Rydberg blockade on a king's graph with vacancies (10 atoms), at detuning Δ = 0

10 atoms sit on a square grid of spacing 1 (dots are empty):
  1  2  3  4
  .  5  6  7
  8  9 10  .
A radius of 1.6 blockades 21 pairs: 1–2, 1–5, 2–3, 2–5, 2–6, 3–4, 3–5, 3–6, 3–7, 4–6, 4–7, 5–6, 5–8, 5–9, 5–10, 6–7, 6–9, 6–10, 7–10, 8–9, 9–10. No such pair may be doubly excited. In units of half the Rabi frequency, H = −Σ σˣᵢ − Δk on the allowed configurations, where k counts excited atoms and Δ = 0. Bound the lowest energy E₀.

Bounds, including those on Hψ/ψ, ⟨k⟩ and the cliques' levels, are rounded outwards (lower ones down, upper ones up). Widths come from the printed bounds.

Keeping the blockade only inside the cliques {1,2}, {3,4,7}, {5,6,9,10}, {8} enlarges the space, which can only lower the energy. Each clique is then a superatom whose drive grows as √size, with lowest level −√4 = −2, −√3 > −1.733, −√2 > −1.415 and −√1 = −1, so E₀ ≥ −2 − 1.733 − 1.415 − 1 = −6.148.

Off-diagonal elements are ≤ 0, so E₀ ≥ min Hψ/ψ for any ψ > 0 (Barta). The N(k) configurations with k excitations leave at most F(k) atoms free to be excited. Take ψ = 0.63ᵏ. Then Hψ/ψ (last column) is lowest for an excited set that leaves the most free:
k | N | such a set | its free atoms | F | −k/0.63 − 0.63F ≥
0 | 1 | {} | {1…10} | 10 | −6.3
1 | 10 | {1} | {3,4,6…10} | 7 | −6
2 | 24 | {1,8} | {3,4,6,7,10} | 5 | −6.33
3 | 18 | {1,8,10} | {3,4} | 2 | −6.03
4 | 3 | {1,3,8,10} | {} | 0 | −6.35
So this ψ gives E₀ ≥ −6.35. From above, ψ = 0.6ᵏ weights the rows by N×0.36ᵏ ≈ 1, 3.60, 3.11, 0.840, 0.0504. The unrounded weights give ⟨k⟩ ≥ 1.458, so E₀ ≤ −(2/0.6)⟨k⟩ ≤ −4.86.

Now let ψ be any function of k. Barta gives E₀ ≥ −6.17 if every ratio r(k) = ψ(k+1)/ψ(k) has F(k)r(k) ≤ 6.17 − k/r(k−1). Rounding each down:
  r(0) = 6.17/10 → 0.617
  r(1) = (6.17 − 1/0.617)/7 → 0.649
  r(2) = (6.17 − 2/0.649)/5 → 0.617
  r(3) = (6.17 − 3/0.617)/2 → 0.653
and finally 6.17 − 4/0.653 ≈ 0.044 ≥ 0. This is a tridiagonal eigenproblem with squared off-diagonals (k+1)F(k) = 10, 14, 15, 8. Rayleigh's upper bound replaces F(k) by its mean (k+1)N(k+1)/N(k), giving 10, 2²×24/10 ≈ 9.60, 3²×18/24 ≈ 6.75, 4²×3/18 ≈ 2.67.

Or each excited atom brings its own factor:
atoms | neighbours | factor | true occupation ≈
1 | 1: {2,5} | 0.68 | 0.31
8 | 8: {5,9} | 0.86 | 0.36
4 | 4: {3,6,7} | 0.56 | 0.23
2 | 2: {1,3,5,6} | 0.68 | 0.14
7 | 7: {3,4,6,10} | 0.51 | 0.08
9 | 9: {5,6,8,10} | 0.44 | 0.09
10 | 10: {5,6,7,9} | 0.79 | 0.26
3 | 3: {2,4,5,6,7} | 0.56 | 0.11
5 | 5: {1,2,3,6,8,9,10} | 0.27 | 0.01
6 | 6: {2,3,4,5,7,9,10} | 0.33 | 0.03
Of the 56 configurations, none is worse than the first of these three:
  {2,7,9} excited, none free: −1/0.68 − 1/0.51 − 1/0.44 ≥ −5.705
  {1,7,9} excited, none free: −1/0.68 − 1/0.51 − 1/0.44 ≥ −5.705
  {2,4,8,10} excited, none free: −1/0.68 − 1/0.56 − 1/0.86 − 1/0.79 ≥ −5.685
So E₀ ≥ −5.705, against −6.35 with one factor.

Barta's and Rayleigh's bounds, each optimized separately, with parameters counted after symmetry and widths relative to the 5.1112 that driving provably gains:
  ψ(k), from the two tridiagonal eigenvalues (4 parameters): [−6.1645, −4.9023], 25%
  a factor per excited atom (10 parameters): [−5.6824, −5.0946], 12%
  × a function of k (13 parameters): [−5.3636, −5.1011], 5.1%
  × a factor per free atom (20 parameters): [−5.1574, −5.1105], 0.92%
  × pair factors at distance 2 in the blockade graph (35 parameters): [−5.1344, −5.1110], 0.46%
  eigenvector (all 56 configurations): [−5.1113, −5.1112]

Elsewhere ψ(k) gives [−2.17, −2.00] at Δ = −4, [−11.21, −9.48] at Δ = 2 and [−80.40, −80.13] at Δ = 20. For large Δ the ends approach −4Δ − 8/Δ and −4Δ − 2.67/Δ.